Weighted cluster bounds for the Kondo–Heisenberg model on the triangular lattice at n = 1

Spin-½ electrons move on an infinite two-dimensional lattice. Each site i also has a localized spin ½, labelled i′. The bond vectors, in the lattice basis, are (1,0), (0,1), (1,1). Each site has six bonds.

  H = Σ_bonds [−t T_ij + J′ S_i′·S_j′] + Σ_sites J_K S_i·S_i′,

with T_ij = Σ_σ (c†_iσ c_jσ + h.c.), n_i = n_i↑ + n_i↓ and S_i the spin at i. Here t = 1, J′ = 0.5 and J_K = 1.5. There is n = 1 electron per site, and e is the ground-state energy per site. How well do clusters of 2 to 5 sites bound e from below?

Bounds are rounded outwards (lower ones down, upper ones up), and levels are rounded down unless marked “about”. Unless stated otherwise, gaps and percentages come from the printed numbers.

Single bonds. Sharing each site's terms equally among its bonds writes H as a sum of two-site operators h.
  3 per cell: h = −T_12 + 0.5 S_1′·S_2′ + 0.25(S_1·S_1′ + S_2·S_2′). With N = 0 to 4 electrons the lowest levels are −0.375, −0.1875 − 0.125√91 ≥ −1.3800, −2.3854, −0.1875 − 0.125√91 ≥ −1.3800 and −0.375.
A bond holds N = 2 on average, and that level lies on the levels' lower convex hull, so e ≥ 3 × [−2.3854] = −7.1562.

Upper bounds come from trial states. Uncorrelated sites, filled at random so as to minimize just the on-site terms, have energy −1.125. A Fermi sea among frozen local spins (hardly any net spin) gives e ≤ −2.1935. Separate strips holding 11/15 of the bonds, in matrix-product states of bond dimension 50, give e ≤ −1.9803. A gap is the distance from a lower bound to −2.1935, relative to the energy −1.125 + 2.1935 = 1.0685 gained over the uncorrelated sites.

Anderson's clusters. Averaging a ground state over the lattice's symmetries keeps its energy and gives equivalent terms equal means. So if a cluster operator h has the same total coefficient, for each type of term, as one cell of H − μ Σ n_i, then e − μ = ⟨h⟩, which is at least the lowest level λ of h over all sectors of particle number and Sᶻ. Each bound has its own best μ, and a cluster's means refer to a mixture of the lowest states of h with the right density. The table gives the lower bound on e when each total is shared equally, and when the shares are optimized. Sites are named by position, so 10 is the site at (1,0).
row | sites | shape | bonds | largest sector | equal weights | optimized | gap | seconds
(a) | 00 01 11 | triangle | 3 | 56 | −3.7968 | −3.7968 | 150% | <0.1
(b) | 00 01 10 11 | two triangles | 5 | 346 | −3.6252 | −3.2721 | 101% | 0.3
(c) | 00 01 02 11 12 | three triangles | 7 | 2252 | −3.3768 | −3.1349 | 88% | 2
Optimized, (b) with 4 sites beats every equal-weight row.

Number the sites as listed, from 1. Row (b) has bonds 12 13 14 24 34. Its optimized weights, at μ = 1.1, round to
  h = −2.36(T_12 + T_13 + T_24 + T_34)/4 − 0.64 T_14 + 1.44(S_1·S_1′ + S_4·S_4′)/2 + 0.06(S_2·S_2′ + S_3·S_3′)/2 + 0.9(S_1′·S_2′ + S_1′·S_3′ + S_2′·S_4′ + S_3′·S_4′)/4 + 0.6 S_1′·S_4′ − 1.08(n_1 + n_4)/2 − 0.02(n_2 + n_3)/2.
With 0, 1, 2, … electrons the lowest levels are about −0.45, −2.40, −4.345, −4.370, −4.372, −4.365, −4.17, −3.43, −2.65. The proved minimum gives e ≥ −4.3723 + 1.1 = −3.2723. A separate certificate, not shown, has less rounded coefficients, and its own minimum over all particle numbers gives −3.2721.

Row (c) has bonds 12 14 23 24 25 35 45. In its certificate, at μ = 1.11, h is the sum over rows of the coefficient times the average of the operators.
operators | equal share | mean at equal shares (uncertified) | optimized coefficient, rounded
T_ij, total −3:
  T_12, T_23 | 2/7 | 0.97 | −0.64
  T_14, T_35 | 2/7 | 1.05 | −0.59
  T_24, T_25 | 2/7 | 0.85 | −1.19
  T_45 | 1/7 | 0.81 | −0.58
S_i·S_i′, total 1.5:
  S_1·S_1′, S_3·S_3′ | 2/5 | −0.17 | 0.24
  S_2·S_2′ | 1/5 | −0.02 | 0.65
  S_4·S_4′, S_5·S_5′ | 2/5 | −0.09 | 0.61
S_i′·S_j′, total 1.5:
  S_1′·S_2′, S_2′·S_3′ | 2/7 | −0.41 | 0.44
  S_1′·S_4′, S_3′·S_5′ | 2/7 | −0.19 | 0.27
  S_2′·S_4′, S_2′·S_5′ | 2/7 | −0.08 | 0.68
  S_4′·S_5′ | 1/7 | −0.57 | 0.11
n_i, total −1.11:
  n_1, n_3 | 2/5 | 1.20 | 0.01
  n_2 | 1/5 | 0.67 | −0.55
  n_4, n_5 | 2/5 | 0.97 | −0.57
The levels are about −0.38, −2.16, −3.85, −4.09, −4.245, −4.245, −4.245, −4.01, −3.60, −3.18, −2.60. The proved minimum gives e ≥ −4.2452 + 1.11 = −3.1352. A separate certificate with less rounded coefficients gives −3.1349. Equal weights let ⟨n_1⟩ exceed ⟨n_2⟩ by 0.53, and the optimum brings both to about 1.00.

Reweighting (c) gains 0.2419, or 20% of its gap at equal weights. By the unrounded bounds of separate runs, reweighting only S_i·S_i′ with S_i′·S_j′ gives 34% of that gain, only n_i gives 32% and only T_ij gives 7%. Reweighting all but S_i·S_i′ with S_i′·S_j′ gives 64%, all but n_i gives 47% and all but T_ij gives 56%.

The gap 0.9414 of (c) splits among the terms of H by the difference of their uncertified means:
term | coefficient per site | mean in the bound | in the best trial state | part of the gap
T_ij | −3 | 0.869 | 0.649 | 0.660
S_i·S_i′ | 1.5 | −0.123 | −0.040 | 0.125
S_i′·S_j′ | 1.5 | −0.229 | −0.125 | 0.156

Result: −3.1349 ≤ e ≤ −2.1935, a gap of 88%. The lower bound comes from the separate certificate for row (c).